Three electrons on a sphere around a monopole

Three electrons move on a continuous sphere of radius R = 2 bohr, pierced evenly by five flux quanta (all Landau levels, no Zeeman term). In units of R and ħ²/mR², and with kinetic momenta π, H = Σ½πᵢ² + ΣV over three pairs, with V = 2/r along the chord r. E is the lowest level with S = 3/2, L = 3/2.

Bounds are rounded outwards (lower ones down, upper ones up). Gaps come from the printed numbers.

Shells l = 5/2, 7/2, 9/2, 11/2, … have energies 1.25, 4.75, 9.25, 14.75, … This symmetry first occurs in the configuration (5/2)³, and has 1, 2, 2, 1, 1, 4, 1, … multiplets at kinetic energies 3.75, 7.25, 10.75, 11.75, 14.25, 15.25, 17.25, … So r ≤ 2 gives E ≥ 3.75 + 3 × 1 = 6.75.

In Legendre polynomials 1/r = ΣPₖ and r = 4/3 − (4/5)P₁ − (4/21)P₂ − (4/45)P₃ − (4/77)P₄ − … By exchange symmetry and angular momentum J, that state and the first of some other symmetries have these numbers of pairs.
pair | J | ⟨1/r⟩ = ⟨P₀⟩ + ⟨P₁⟩ + … | ⟨r⟩ | S = 3/2, L = 3/2 | S = 1/2, L = 3/2 | S = 3/2, L = 5/2 | S = 1/2, L = 1/2
(5/2)², antisymmetric | 0 | 1 − 5/7 + 5/14 − 5/42 + 1/42 + … = 6/11 | 24/13 | 0 | 0 | 2/3 | 0
(5/2)², antisymmetric | 2 | 1 − 23/49 + 1/28 + 29/588 − 1/84 + … = 325/539 | 1700/1001 | 15/7 | 3/7 | 5/6 | 3/2
(5/2)², antisymmetric | 4 | 1 + 5/49 − 5/28 − 95/1764 − 1/252 + … = 4199/4851 | 1292/1001 | 6/7 | 15/14 | 3/2 | 0
(5/2)², symmetric | 1 | 1 − 31/49 + 23/98 − 11/294 − 1/294 + … = 130/231 | 1800/1001 | 0 | 6/5 | 0 | 0
(5/2)², symmetric | 3 | 1 − 11/49 − 29/196 + 79/1764 + 19/1764 + … = 1105/1617 | 1.53656 | 0 | 3/10 | 0 | 3/2
For S = 3/2, L = 3/2, first order is 3.75 + 2 × (1.29208 + 0.74194), so E ≤ 7.819. Bazley's V ≥ Π(ΠV⁻¹Π)⁻¹Π, with Π projecting on this configuration, puts 1/⟨r⟩ for ⟨1/r⟩, giving 3.75 + 2 × (1.26176 + 0.66409) ≈ 7.602, but the untouched levels start at 7.25, so only that much is proved.

Projecting V + c on all products under a kinetic cut leaves the others above cut − 3c. For example 1/(V + 13.4) ≈ 0.0657 − 0.00668P₁ − 0.00536P₂ − 0.00444P₃ − … Against Rayleigh–Ritz there, relative to the Coulomb shift 4.01:
cut | multiplets | c | lower | upper | gap | time
10.75 | 3 | 0.9 | 7.718 | 7.779 | 1.5% | 20 ms
15.25 | 7 | 2.4 | 7.747 | 7.763 | 0.40% | 30 ms
23.25 | 19 | 5.1 | 7.7547 | 7.7586 | 0.097% | 90 ms
33.25 | 40 | 8.4 | 7.7563 | 7.7579 | 0.040% | 0.35 s
48.25 | 82 | 13.4 | 7.75690 | 7.75763 | 0.018% | 1.9 s
At the last cut c = 0 would give 7.75544. Altogether 7.75690 ≤ E ≤ 7.75763. In the trial state's main configurations, the projected (and trial) state has weight 0.989 (0.988) in (5/2)³, 0.009 (0.009) in (5/2)²(7/2) and 0.002 (0.002) in (5/2)(7/2)², and its pairs average P₁ ≈ −0.327 (−0.327), P₂ ≈ −0.044 (−0.044) and P₃ ≈ 0.038 (0.038).

The same method encloses those other symmetries' lowest levels.
symmetry | first in | first order | lowest level | against E
S = 1/2, L = 3/2 | (5/2)³ | 3.75 + 2 × (0.25842 + 0.92742 + 0.67532 + 0.20501) ≈ 7.882 | [7.8122, 7.8153] | 0.05457 to 0.05840 above
S = 3/2, L = 5/2 | (5/2)³ | 3.75 + 2 × (0.36364 + 0.50247 + 1.29839) ≈ 8.079 | [7.9856, 7.9877] | 0.22797 to 0.23080 above
S = 1/2, L = 1/2 | (5/2)³ | 3.75 + 2 × (0.90445 + 1.02505) ≈ 7.609 | [7.59092, 7.59143] | 0.16547 to 0.16671 below